Extended Bose–Hubbard model on the two-leg ladder at filling 1/3

Each site of the infinite two-leg ladder holds any number of bosons, n = b†b. A site has 2 leg bonds and 1 rung bond.
H = −Σ_leg K_ij − Σ_rung K_ij + 8 Σ_leg n_i n_j + 8 Σ_rung n_i n_j + Σ u_i, with K_ij = b_i†b_j + h.c. and u = 15n(n − 1).
Bound e, the lowest energy per site at mean density ⟨n⟩ = 1/3.

Bounds and percentage ranges are rounded outwards (lower ends down, upper ends up). Gaps and other percentages come from the printed numbers.

Anderson's bound writes H as a sum of overlapping cluster Hamiltonians h, each at least its lowest level. A chemical potential handles the density: replacing u by v = u + 3n shifts e by 1. Each h conserves N = Σ n, so small N can be diagonalized (levels at or near the minimum are rounded down, to certified floors). For the tail of large N, h is bounded by a sum of one-site floors, since ±K_ij ≤ n_i + n_j, and n_i n_j ≥ 0.
A leg bond has h = −K₁₂ + 8n₁n₂ + (1/3)(v₁ + v₂). On |1, 1⟩, |2, 0⟩ (symmetrized) it is [10, −2; −2, 12]. For N = 0…2 the lowest levels are 0, −0.0001, 8.764. For whole n the floor is 5n² − 5n ≥ 0 on each end, so h ≥ 0 for all N.
A rung bond has the same h as a leg bond.
So e ≥ −1 − 0.0001 + 1/2 × (−0.0001) ≥ −1.001.

For the star of bonds around a site, let h be 0.43u + 0.06n at the centre, plus the mean of 0.38u − 0.61n − K + 8n n_centre over its 2 leg neighbours, plus 0.19u − 0.31n − 0.5K + 4n n_centre for its rung neighbour. For N = 0…4 the lowest levels are 0, −1.009, −0.841, −1.0116, 4.213. For whole n the floor is 6.45n² − 7.89n ≥ 5n − 6.44 on the centre, 2.85n² − 3.655n ≥ 5n − 5.91 on each of 2 tips and 2.85n² − 3.66n ≥ 5n − 5.92 on one tip, so h ≥ 5N − 24.18, which is at least 0.82 from N = 5 on. The stars add up to H with u replaced by u − 0.86n, so e ≥ 43/150 − 1.0116 ≥ −0.725.

Trial states bound e from above. The best Gutzwiller product of one-site states that was found has probabilities P(0), P(1), … ≈ 0.991, 0.009, <0.001, … with |⟨b⟩| = 0.09 on 2 of 4 sites, and 0.342, 0.658, <0.001, … with |⟨b⟩| = 0.49 on 2 of 4 sites. From its unrounded amplitudes, on-site energy 0.002, neighbours' interaction 0.07 and hopping −0.137 give e ≤ −0.065. Products of clusters of 2 sites, holding 1/2 of the leg bonds, give −0.105. Matrix-product states of bond dimension 2, 4, 8 and 12 give −0.231, −0.374, −0.393 and −0.395.

In the table, a cluster's bonds first have equal weights within a class, each with its share of its ends. Then each u, n, K_ij and n_i n_j gets its own weight. The chemical potential is optimized for every entry. Sectors up to the listed N are certified one by one, on symmetric states, which hold the lowest level by Perron–Frobenius. A double star is a bond and every bond that touches it. 'With all neighbours' adds every adjacent site, and all bonds among them. A ball of radius 2 has the sites within two steps of one, and their bonds. An asterisk means that the tail's floor is reached, so a higher N could do better. Gaps from the reweighted bounds to −0.395 are relative to T = 0.523, the size of the hopping energy in the matrix-product state.
clusters | sites | N ≤ | states in the largest sector | e ≥ (equal) | e ≥ (reweighted) | gap | seconds
bonds | 2, 2 | 24 | 13 | −1.001 | −1.001 | 116% | 0.1
stars | 4 | 5 | 34 | −0.867 | −0.723 | 63% | 0.07
4-rings | 4 | 5 | 14 | −0.658 | −0.658 | 50% | 0.03
double stars | 6, 6 | 7 | 396 | −0.673 | −0.565 | 33% | 0.4
two 4-rings on one bond | 6 | 7 | 208 | −0.590 | −0.532 | 26% | 0.2
bonds with all neighbours | 6, 6 | 7 | 396 | −0.590 | −0.505* | 21% | 0.5
balls of radius 2 | 8 | 11 | 16038 | −0.566 | −0.477 | 16% | 5
4-rings with all neighbours | 8 | 11 | 7956 | −0.505 | −0.459 | 12% | 1
sections 5 sites long | 10 | 13 | 124586 | −0.480 | −0.438* | 8.2% | 49

For the sections 5 sites long, leaving the weights of n, of u or of the bonds unoptimized gives −0.440, −0.439 or −0.476. With all weights free, also making equivalent sites agree on every P(n) up to n = 4 adds nothing visible. Thus −0.438 ≤ e ≤ −0.395, and the Gutzwiller bound is too high by 63% to 72% of T.

With the hopping scaled by s, using reweighted 4-rings with all neighbours:
s | e ≥ | Gutzwiller e ≤ | its largest |⟨b⟩|
1/4 | −0.090 | −0.003 | 0.47
1/2 | −0.196 | −0.015 | 0.48
3/4 | −0.319 | −0.036 | 0.48
5/4 | −0.612 | −0.105 | 0.50
3/2 | −0.778 | −0.157 | 0.51
2 | −1.142 | −0.310 | 0.54
As e is concave in s, the true hopping energy at s = 1 is at least (−1.142 + 0.395)/1 = −0.747 and at most (−0.395 + 0.09)/0.75 < −0.406.